A massless particle in a power-law potential: local-energy bounds for a nonlocal operator

In the continuum in three dimensions (ħ = c = 1), H = |p| + V(r), where |p| = √(−∇²) and V = r^(1/3). Bound the lowest level E for ℓ = 0, ℓ = 1 and ℓ = 3. Gaps are relative to the kinetic energy.

Bounds are rounded outwards (lower ones down, upper ones up). Gaps come from the printed numbers.

Dividing out r^ℓ turns each sector into the radial problem in D = 3 + 2ℓ dimensions. The kernel of |p| is negative off the diagonal, so Barta's inequality survives: E ≥ inf L, with L = V + (|p|ψ)/ψ, for any positive ψ. Take ψ = z^h Q(z), with z = a²/(a² + r²), h = (D + 1)/2 and a polynomial Q. Since z^h is the Poisson kernel, |p| acts on it by a derivative in a, and further derivatives give |p|z^(h+j) = z^h Tⱼ(z)/a, with T₀ = 2hz − 1 and Tⱼ₊₁ = Tⱼ + [Tⱼ/2 − (1 − z)(hTⱼ + zTⱼ′)]/(h + j). For each number of terms, a is chosen anew and linear programs choose Q, which is rounded to integers, and interval arithmetic proves each infimum. The tables show L at a few radii, the Ritz upper bound from the same functions, and the gap between the two bounds.

For ℓ = 0, D = 3, and the recursion starts with T₀ = −1 + 4z, T₁ = −1/4 − 2z + 6z², T₂ = −1/8 − z/2 − 3z² + 8z³ and T₃ = −5/64 − z/4 − 3z²/4 − 4z³ + 10z⁴.
- a = 2 and Q = 1 give L = V + (−1 + 4z)/2 ≥ 1.48, tightest at r ≈ 0 and 4.5. This ψ has ⟨|p|⟩ = 3/4 and ⟨V⟩ ≈ 1.1495.
- a = 2 and Q = 10 − 18z + 11z² give L = V + (−55 + 564z − 1128z² + 704z³)/(16Q) ≥ 1.732, tightest at r ≈ 1.4 and 5.0.
- a = 2 and Q = 20 − 59z + 81z² − 34z³ − 27z⁴ + 23z⁵ give L ≥ 1.789, tightest at r ≈ 1.0, 2.2 and 4.6.
- With two or four terms the search removed under 15% of the error, so no bound is listed.
terms | L(0.5) | L(1.5) | L(3) | L(6) | L(15) | lower | upper | gap | lower bound's time
1 | 2.176 | 1.925 | 1.558 | 1.517 | 2.001 | 1.48 | 1.8995 | 93% | 8 ms
3 | 2.211 | 1.741 | 1.809 | 1.748 | 2.173 | 1.732 | 1.8135 | 18% | 0.3 s
6 | 2.067 | 1.807 | 1.799 | 1.807 | 2.218 | 1.789 | 1.8117 | 5.0% | 0.3 s
With up to eight terms Ritz reaches 1.8111, which leaves a gap of 4.9% of the kinetic energy, itself about 0.453.

For ℓ = 1, D = 5, and the recursion starts with T₀ = −1 + 6z, T₁ = −1/6 − 2z + 8z², T₂ = −1/16 − 3z/8 − 3z² + 10z³ and T₃ = −1/32 − 3z/20 − 3z²/5 − 4z³ + 12z⁴.
- a = 2.5 and Q = 1 give L = V + (−2 + 12z)/5 ≥ 1.77, tightest at r ≈ 6.0. This ψ has ⟨|p|⟩ = 1 and ⟨V⟩ ≈ 1.28412.
- a = 3 and Q = 10 − 21z + 14z² give L = V + (−59 + 774z − 1680z² + 1120z³)/(24Q) ≥ 2.058, tightest at r ≈ 6.7.
- a = 3 and Q = 161 − 594z + 1008z² − 803z³ + 192z⁴ + 55z⁵ give L ≥ 2.1066, tightest at r ≈ 1.7, 3.2 and 6.0.
- With two or four terms the search removed under 15% of the error, so no bound is listed.
terms | L(0.8) | L(2.5) | L(5) | L(10) | L(25) | lower | upper | gap | lower bound's time
1 | 2.705 | 2.157 | 1.790 | 1.896 | 2.548 | 1.77 | 2.2842 | 97% | 9 ms
3 | 2.704 | 2.077 | 2.086 | 2.125 | 2.716 | 2.058 | 2.1181 | 11% | 0.2 s
6 | 2.4395 | 2.1126 | 2.1098 | 2.1766 | 2.7520 | 2.1066 | 2.11591 | 1.8% | 0.4 s
With up to eight terms Ritz reaches 2.11548, which leaves a gap of 1.7% of the kinetic energy, itself about 0.529.

For ℓ = 3, D = 9, and the recursion starts with T₀ = −1 + 10z, T₁ = −1/10 − 2z + 12z², T₂ = −1/40 − z/4 − 3z² + 14z³ and T₃ = −1/112 − z/14 − 3z²/7 − 4z³ + 16z⁴.
- a = 4 and Q = 1 give L = V + (−1 + 10z)/4 ≥ 2.24, tightest at r ≈ 0 and 9.0. This ψ has ⟨|p|⟩ = 9/8 and ⟨V⟩ ≈ 1.53921.
- a = 5 and Q = 7 − 18z + 13z² give L = V + (−221 + 4110z − 10200z² + 7280z³)/(200Q) ≥ 2.42, tightest at r ≈ 0 and 3.9.
- a = 5 and Q = 16 − 30z + 3z² + 18z³ give L = V + (−1853 + 30515z − 52740z² − 4200z³ + 40320z⁴)/(700Q) ≥ 2.455, tightest at r ≈ 0, 3.9 and 9.8.
- a = 5 and Q = 382 − 1595z + 2847z² − 2369z³ + 655z⁴ + 110z⁵ give L ≥ 2.4925, tightest at r ≈ 0, 3.1, 5.3 and 8.4.
- With two terms the search removed under 15% of the error, so no bound is listed.
terms | L(1.2) | L(4) | L(8) | L(15) | L(40) | lower | upper | gap | lower bound's time
1 | 3.106 | 2.587 | 2.250 | 2.382 | 3.195 | 2.24 | 2.6643 | 68% | 7 ms
3 | 3.247 | 2.422 | 2.488 | 2.556 | 3.301 | 2.42 | 2.4983 | 13% | 0.3 s
4 | 3.264 | 2.456 | 2.473 | 2.540 | 3.292 | 2.455 | 2.4969 | 6.7% | 0.4 s
6 | 3.0588 | 2.4962 | 2.4927 | 2.5843 | 3.3182 | 2.4925 | 2.49672 | 0.68% | 0.6 s
With up to eight terms Ritz reaches 2.49650, which leaves a gap of 0.64% of the kinetic energy, itself about 0.624.

The step from ℓ = 0 to ℓ = 1 is between 0.295 and 0.327.